Temple and Lehmann bounds for a spiked oscillator in the s wave

In the continuum in three dimensions, H = −∇² + V(r) (ħ = 1, mass ½), with V(r) = r² + 10/√r. Bound the lowest level E with ℓ = 0, using N-term polynomials in r times r e^(−r) or in r² times r e^(−0.25r²) as reduced radial functions. Errors are relative to the kinetic energy.

Bounds are rounded outwards (lower ones down, upper ones up), and Temple's parameter ρ is rounded down. Errors and the gap come from the printed numbers.

Temple's bound, E ≥ ⟨H⟩ − σ²/(ρ − ⟨H⟩) with σ² = ⟨H²⟩ − ⟨H⟩², follows from (H − E)(H − ρ) ≥ 0. It needs a ρ above ⟨H⟩ and no higher than the rest of this sector's spectrum. Interval arithmetic shows V ≥ 8.634 + 0.606841r². That harmonic potential, a constant plus b²r² with b = 0.779, adds b(4n + 3) to that constant for n nodes. It therefore has its second level at 8.634 + 0.779·7 ≈ 14.087, so take ρ = 14. For reference, node counting gives 12.09312 < E < 12.09313, with a kinetic energy near 0.922. The tables give the N-term Ritz upper bound, that state's variance and Temple bound, and Lehmann's lower bound. Brackets give errors from the middle of the node count's interval.

For u = r e^(−r), Hu/u = 2/r + 10/√r − 1 + r². ⟨1/r⟩ = 1, ⟨1/√r⟩ = 3√2 √π/8 ≈ 0.939986 and ⟨r²⟩ = 3, so ⟨H⟩ ≈ 13.3999. The square is 4/r² + 40/r^(3/2) + 96/r − 20/√r + 1 + 4r + 20r^(3/2) − 2r² + r⁴, so ⟨H²⟩ ≈ 8.000 + 50.133 + 96.000 − 18.800 + 1.000 + 6.000 + 41.124 − 6.000 + 22.500 ≈ 199.96 and σ² ≈ 20.40. Temple subtracts 20.40/0.6001 ≈ 33.99.
With u normalized and ru added, the matrices of 1, H and H² are S ≈ [[1, 1.5], [1.5, 3]], H ≈ [[13.3999, 19.7498], [19.7498, 44.0622]] and G ≈ [[199.957, 276.613], [276.613, 740.732]]. From the unrounded entries, Ritz's equation is λ² − 33.3497λ + 267.162 ≈ 0. Lehmann's bound, the best Temple bound in the span, is the root below ρ of det(G − ρH − λ(H − ρS)), here λ² − 17.3389λ − 546.611 ≈ 0.
N | Ritz | its σ² | its Temple bound | Lehmann
1 | 13.40 (142%) | 20.4 | −20.6 (3550%) | −20.6 (3550%)
2 | 13.376 (139%) | 18.8 | −16.8 (3130%) | −16.3 (3080%)
3 | 12.550 (50%) | 8.60 | 6.61 (595%) | 8.57 (382%)
4 | 12.278 (20%) | 6.93 | 8.25 (417%) | 10.61 (161%)
6 | 12.217 (13%) | 4.91 | 9.46 (286%) | 11.150 (102%)
8 | 12.1143 (2.3%) | 1.564 | 11.284 (88%) | 11.902 (21%)
At N = 8 (70 ms), the Ritz state's innermost 1% of probability carries 59% of σ², and its outermost 1% carries 34%.

For u = r e^(−0.25r²), Hu/u = 10/√r + 1.5 + 0.75r². ⟨1/√r⟩ ≈ 0.860040 and ⟨r²⟩ = 3, so ⟨H⟩ ≈ 12.3504. The square is 100/r + 30/√r + 2.25 + 15r^(3/2) + 2.25r² + 0.5625r⁴, so ⟨H²⟩ ≈ 79.7885 + 25.8012 + 2.2500 + 32.2515 + 6.7500 + 8.4375 ≈ 155.2787 and σ² ≈ 2.7463. Temple subtracts 2.7463/1.6496 ≈ 1.665.
Adding r²u gives S ≈ [[1, 3], [3, 15]], H ≈ [[12.3504, 37.251], [37.251, 210.004]] and G ≈ [[155.279, 469.174], [469.174, 3042.5]]. From the unrounded entries, Ritz's equation is λ² − 28.62575λ + 201.0004 ≈ 0. Lehmann's is λ² − 29.52872λ + 201.4626 ≈ 0.
N | Ritz | its σ² | its Temple bound | Lehmann
1 | 12.351 (28%) | 2.75 | 10.68 (153%) | 10.68 (153%)
2 | 12.349 (28%) | 2.78 | 10.66 (155%) | 10.69 (152%)
3 | 12.234 (15%) | 1.781 | 11.225 (94%) | 11.442 (71%)
4 | 12.1472 (5.9%) | 0.877 | 11.673 (46%) | 11.847 (27%)
6 | 12.1017 (0.93%) | 0.238 | 11.976 (13%) | 12.018 (8.1%)
8 | 12.0962 (0.33%) | 0.123 | 12.031 (6.7%) | 12.046 (5.1%)
At N = 8 (80 ms), the Ritz state's innermost 1% of probability carries 74% of σ², and its outermost 1% carries 11%. The node count's ρ = 15.47 would take Lehmann's bound to 12.0903 (0.31%).

With ρ = 14, the tables give at best 12.046 ≤ E ≤ 12.0962, a gap of 5.4%.